A waveguide of width 3 with one bulge

x | 0 | 4 | 10 | 16 | 18 | 21
ceiling | 3 | 1 | 4 | 6 | 4 | 3
floor | 0 | 0 | 0 | 0 | 0 | 0

Two hard walls run straight between these heights, and level beyond them. Bound the eigenvalues λₙ of −∇² below the continuum.

Bounds are rounded outwards (lower ones down, upper ones up), and all levels with the potential V are rounded down. Gaps and percentages come from the printed numbers.

The continuum's edge is π²/9 = 1.096623. A cross-section of width w costs at least V = π²/w², so the lowest level of −f″ + Vf is a lower bound. Trial states f(x) times the local transverse ground state instead see W = V + (π²(a² + ab + b²)/3 + (a − b)²/4)/w², where a and b are the floor's and ceiling's slopes. So every level of −f″ + Wf is an upper bound (Born–Huang).

x | w | a, b | Ww²
0 to 4 | 3 to 1 | 0, −1/2 | 13π²/12 + 1/16 = 10.75
4 to 10 | 1 to 4 | 0, 1/2 | 13π²/12 + 1/16 = 10.75
10 to 16 | 4 to 6 | 0, 1/3 | 28π²/27 + 1/36 = 10.26
16 to 18 | 6 to 4 | 0, −1 | 4π²/3 + 1/4 = 13.41
18 to 21 | 4 to 3 | 0, −1/3 | 28π²/27 + 1/36 = 10.26

At the energy edge − κ², the solution that decays on the left starts with f′/f = κ. By Sturm, a level lies lower exactly if f has a node or ends with f′/f < −κ. In unit steps, integrate with each step's least V at κ = 0.83, and with its largest W at κ = 0.75. The integration carries unrounded values.

to x | w there | least V | f′/f | largest W | f′/f
1 | 5/2 | 1.097 | 0.830 | 1.721 | 1.045
2 | 2 | 1.579 | 1.050 | 2.689 | 1.442
3 | 3/2 | 2.467 | 1.410 | 4.780 | 2.049
4 | 1 | 4.386 | 1.982 | 10.755 | 3.195
5 | 3/2 | 4.386 | 1.994 | 10.755 | 3.197
6 | 2 | 2.467 | 1.462 | 4.780 | 2.075
7 | 5/2 | 1.579 | 1.120 | 2.689 | 1.495
8 | 3 | 1.097 | 0.878 | 1.721 | 1.129
9 | 7/2 | 0.806 | 0.692 | 1.195 | 0.867
10 | 4 | 0.617 | 0.539 | 0.878 | 0.661
11 | 13/3 | 0.526 | 0.430 | 0.641 | 0.467
12 | 14/3 | 0.453 | 0.333 | 0.547 | 0.327
13 | 5 | 0.395 | 0.240 | 0.471 | 0.197
14 | 16/3 | 0.347 | 0.143 | 0.411 | 0.056
15 | 17/3 | 0.307 | 0.034 | 0.361 | −0.120
16 | 6 | 0.274 | −0.102 | 0.320 | −0.404
17 | 5 | 0.274 | −0.271 | 0.536 | −0.674
18 | 4 | 0.395 | −0.390 | 0.838 | −1.029
19 | 11/3 | 0.617 | −0.306 | 0.763 | −18.8
20 | 10/3 | 0.734 | −0.016 | 0.924 | node
21 | 3 | 0.888 | 0.406 | 1.140 | –

The first ends above −0.83 with no node, so no level is below 0.4077. The second has a node, so λ₁ ≤ 0.5342. These and finer steps give these levels, where with V only the first is a bound:

step | levels with V | with W
1 | 0.4151, 0.6660, 0.9235 | 0.5277, 0.8474, 1.08972
1/4 | 0.4382, 0.7037, 0.9694 | 0.4941, 0.7901, 1.0443
1/32 | 0.4458, 0.7159, 0.9837 | 0.4855, 0.7752, 1.0295

Cutting off a lead 1.5 widths down with a Robin wall of coefficient κ leaves a tail that costs at least its threshold minus κ². So λₙ is at least the smaller of that and the cut region's n-th level, which finite elements bound by Lehmann–Goerisch. The same functions, with tails that decay at the rate κ, give upper bounds. Binding is the edge minus the upper bound.

n | κ | lower | upper | binding/edge | gap/binding
1 | 0.7903 | 0.471851 | 0.471852 | 57.0% | 0.00016%
2 | 0.585 | 0.754277 | 0.754279 | 31.2% | 0.00058%
3 | 0.3054 | 1.00327 | 1.00328 | 8.51% | 0.011%

Neumann cuts at x = 0 and 21 leave level 4 at or above 1.246, so exactly three levels lie below the edge. Of the binding energies of the first three, in steps of 1/32, V gives 104%, 111% and 121%, and W gives 98%, 94% and 72%.